Kerr modes with pair hopping on a single bond

The a are boson annihilation operators, with no limit on the numbers n = a†a. Enclose the lowest eigenvalue E₀ of
  (a) H = −8a₁†a₁ − 8a₂†a₂ + 3a₁†²a₁² + 3a₂†²a₂² − (8a₁² + 8a₂² + 2a₂†²a₁² + h.c.)
  (b) H = −8a₁†a₁ − 8a₂†a₂ + 2a₁†²a₁² + 2a₂†²a₂² − (4a₁² + 4a₂² + a₂†²a₁² + h.c.)
  (c) H = −4a₁†a₁ − 2a₂†a₂ + 4a₁†²a₁² + 5a₂†²a₂² − (4a₁² + 4a₂² + 2a₂†²a₁² + h.c.)
  (d) H = −4a₁†a₁ − 4a₂†a₂ + 2a₁†²a₁² + 2a₂†²a₂² − (2a₁² + 2a₂² + a₂†²a₁² + h.c.)

(a) With |A|² = A†A, put each term that changes the n's into a square:
  2|a₁² − a₂²|² = 2a₁†²a₁² + 2a₂†²a₂² − (2a₂†²a₁² + h.c.)
  (2/3)|−12 + a₁²|² = 96 + (2/3)a₁†²a₁² − (8a₁² + h.c.)
  (2/3)|−12 + a₂²|² = 96 + (2/3)a₂†²a₂² − (8a₂² + h.c.)
Since a†²a² = n(n − 1), what is left is −192 and a function of each whole number n:
  (1/3)n₁(n₁ − 1) − 8n₁ ≥ −52, at n₁ = 12
  (1/3)n₂(n₂ − 1) − 8n₂ ≥ −52, at n₂ = 12
The squares are nonnegative, so adding all this gives E₀ ≥ −296.

For an upper bound, take coherent states with α = (3.5, 3.5), which replace each a and a† by its α. Then ⟨H⟩ = −8·12.25 − 8·12.25 + 3·150.0625 + 3·150.0625 − 16·12.25 − 16·12.25 − 4·150.0625 = −287.875.

Hence −296 ≤ E₀ ≤ −287.875, a gap of 2.8% of the trial energy's depth below the vacuum (at 0). Numerically (uncertified) E₀ ≈ −288.4879, so the lower bound has 92% of the slack.

(b) Take
  |a₁² − a₂²|² = a₁†²a₁² + a₂†²a₂² − (a₂†²a₁² + h.c.)
  (1/2)|−8 + a₁²|² = 32 + (1/2)a₁†²a₁² − (4a₁² + h.c.)
  (1/2)|−8 + a₂²|² = 32 + (1/2)a₂†²a₂² − (4a₂² + h.c.)
What is left is −64 and
  (1/2)n₁(n₁ − 1) − 8n₁ ≥ −36, at n₁ = 8
  (1/2)n₂(n₂ − 1) − 8n₂ ≥ −36, at n₂ = 8
So E₀ ≥ −136.

For an upper bound, take coherent states with α = (2.8, 2.8). Then ⟨H⟩ = −8·7.84 − 8·7.84 + 2·61.4656 + 2·61.4656 − 8·7.84 − 8·7.84 − 2·61.4656 = −127.9488.

Hence −136 ≤ E₀ ≤ −127.9488, a gap of 6.3% of the trial energy's depth below the vacuum (at 0). Numerically E₀ ≈ −128.9148, so the lower bound has 88% of the slack.

(c) Take
  (1/10)|4a₁² − 5a₂²|² = (8/5)a₁†²a₁² + (5/2)a₂†²a₂² − (2a₂†²a₁² + h.c.)
  (2/5)|−5 + 2a₁²|² = 10 + (8/5)a₁†²a₁² − (4a₁² + h.c.)
  2|−2 + a₂²|² = 8 + 2a₂†²a₂² − (4a₂² + h.c.)
What is left is −18 and
  (4/5)n₁(n₁ − 1) − 4n₁ ≥ −36/5, at n₁ = 3
  (1/2)n₂(n₂ − 1) − 2n₂ ≥ −3, at n₂ = 2
So E₀ ≥ −141/5 = −28.2.

For an upper bound, take coherent states with α = (1.6, 1.4). Then ⟨H⟩ = −4·2.56 − 2·1.96 + 4·6.5536 + 5·3.8416 − 8·2.56 − 8·1.96 − 4·5.0176 = −24.968.

Hence −28.2 ≤ E₀ ≤ −24.968, a gap of 13% of the trial energy's depth below the vacuum (at 0). Numerically E₀ ≈ −25.4013, so the lower bound has 87% of the slack.

(d) Take
  |a₁² − a₂²|² = a₁†²a₁² + a₂†²a₂² − (a₂†²a₁² + h.c.)
  (1/2)|−4 + a₁²|² = 8 + (1/2)a₁†²a₁² − (2a₁² + h.c.)
  (1/2)|−4 + a₂²|² = 8 + (1/2)a₂†²a₂² − (2a₂² + h.c.)
What is left is −16 and
  (1/2)n₁(n₁ − 1) − 4n₁ ≥ −10, at n₁ = 4
  (1/2)n₂(n₂ − 1) − 4n₂ ≥ −10, at n₂ = 4
So E₀ ≥ −36.

For an upper bound, take coherent states with α = (2, 2). Then ⟨H⟩ = −4·4 − 4·4 + 2·16 + 2·16 − 4·4 − 4·4 − 2·16 = −32.

Hence −36 ≤ E₀ ≤ −32, a gap of 13% of the trial energy's depth below the vacuum (at 0). Numerically E₀ ≈ −32.4871, so the lower bound has 88% of the slack.